Sums of squares for a spin-½ chain with YXY, XZ and X terms

Each site n ∈ ℤ has a spin ½, with Pauli matrices Xₙ, Yₙ, Zₙ, and

H = Σₙ [−YₙXₙ₊₁Yₙ₊₂ + 0.75 XₙZₙ₊₁ − Xₙ].

Bound the ground-state energy per site, e, by writing H as a constant plus squares.

Bounds are rounded outwards (lower ones down, upper ones up). Gaps come from the printed numbers.

Term by term, e ≥ −2.75. Anticommuting terms do better: (−Y₁X₂Y₃ + 0.75X₂Z₃ − X₃)² = 2.5625, so e ≥ −√2.5625 ≥ −1.601.

A square A†A has a nonnegative mean, and a Pauli string's lies in [−1, 1]. Write ≃ for equality once summed over translates.
A = 10 − 6X₃ + 4X₂Z₃ + X₃Z₄ − 6Y₁X₂Y₃ has A†A = 189 − 120X₃ − 12Z₄ + 80X₂Z₃ + 20X₃Z₄ − 120Y₁X₂Y₃ ≃ 189 − 120X₁ − 12Z₁ + 100X₁Z₂ − 120Y₁X₂Y₃.
B = 2 − X₁ + Z₁ − Y₁X₂Y₃ has B†B = 7 − 4X₁ + 4Z₁ − 4Y₁X₂Y₃.
The summand of H is then ≃ 0.0075 A†A + 0.0225 B†B − 1.575 − 0.01 X₁ − 0.01 Y₁X₂Y₃, so e ≥ −1.575 − 0.01 − 0.01 = −1.595.

Matrix-product states of bond dimension χ give e ≤ −1.303 (χ = 2), −1.403 (χ = 4) and −1.406 (χ = 8 to 32). From its unrounded means, the best has ⟨A†A⟩ = 20.5 and ⟨B†B⟩ = 1.15. With their weights these contribute 0.154 + 0.026 = 0.180 to its excess of about 0.189 over −1.595, and the leftover strings the rest. The best product state found has −1.218, which puts the correlation energy at about 0.188. Gaps to −1.406 below are fractions of that.

A semidefinite program finds the best squares built from all strings, of limited length, in a window of sites, with leftover terms of H bounded by their size:

most factors | most sites spanned | window | strings | e ≥ | gap | time
1 | 1 | 4 | 13 | −2.225 | 436% | 0.02 s
1 | 1 | 12 | 37 | −2.223 | 435% | 0.03 s
2 | 2 | 4 | 40 | −1.520 | 61% | 0.03 s
2 | 2 | 10 | 112 | −1.459 | 28% | 0.4 s
2 | 3 | 6 | 100 | −1.453 | 25% | 0.3 s
3 | 3 | 4 | 112 | −1.511 | 56% | 0.2 s
3 | 3 | 6 | 208 | −1.440 | 18% | 3 s
2 | 3 | 10 | 184 | −1.436 | 16% | 3 s

So −1.436 ≤ e ≤ −1.406. The lower bound comes from the row (2, 3, 10), by a separate certificate that is not printed. The row (2, 3, 6) falls from −1.453 to −1.460 when the squares may not use Yₙ anywhere, −1.458 without Zₙ, −1.457 without YₙXₙ₊₁, −1.457 without YₙZₙ₊₁, −1.456 without XₙXₙ₊₁, −1.456 without ZₙYₙ₊₁, −1.456 without XₙYₙ₊₁ and −1.456 without YₙYₙ₊₁. Other strings, which it uses no more than these, were not tested.

uncertified mean | best row's optimum | trial state
YₙXₙ₊₁Yₙ₊₂ | 0.530 | 0.428
XₙZₙ₊₁ | −0.319 | −0.333
Xₙ | 0.666 | 0.729
Zₙ | −0.255 | −0.304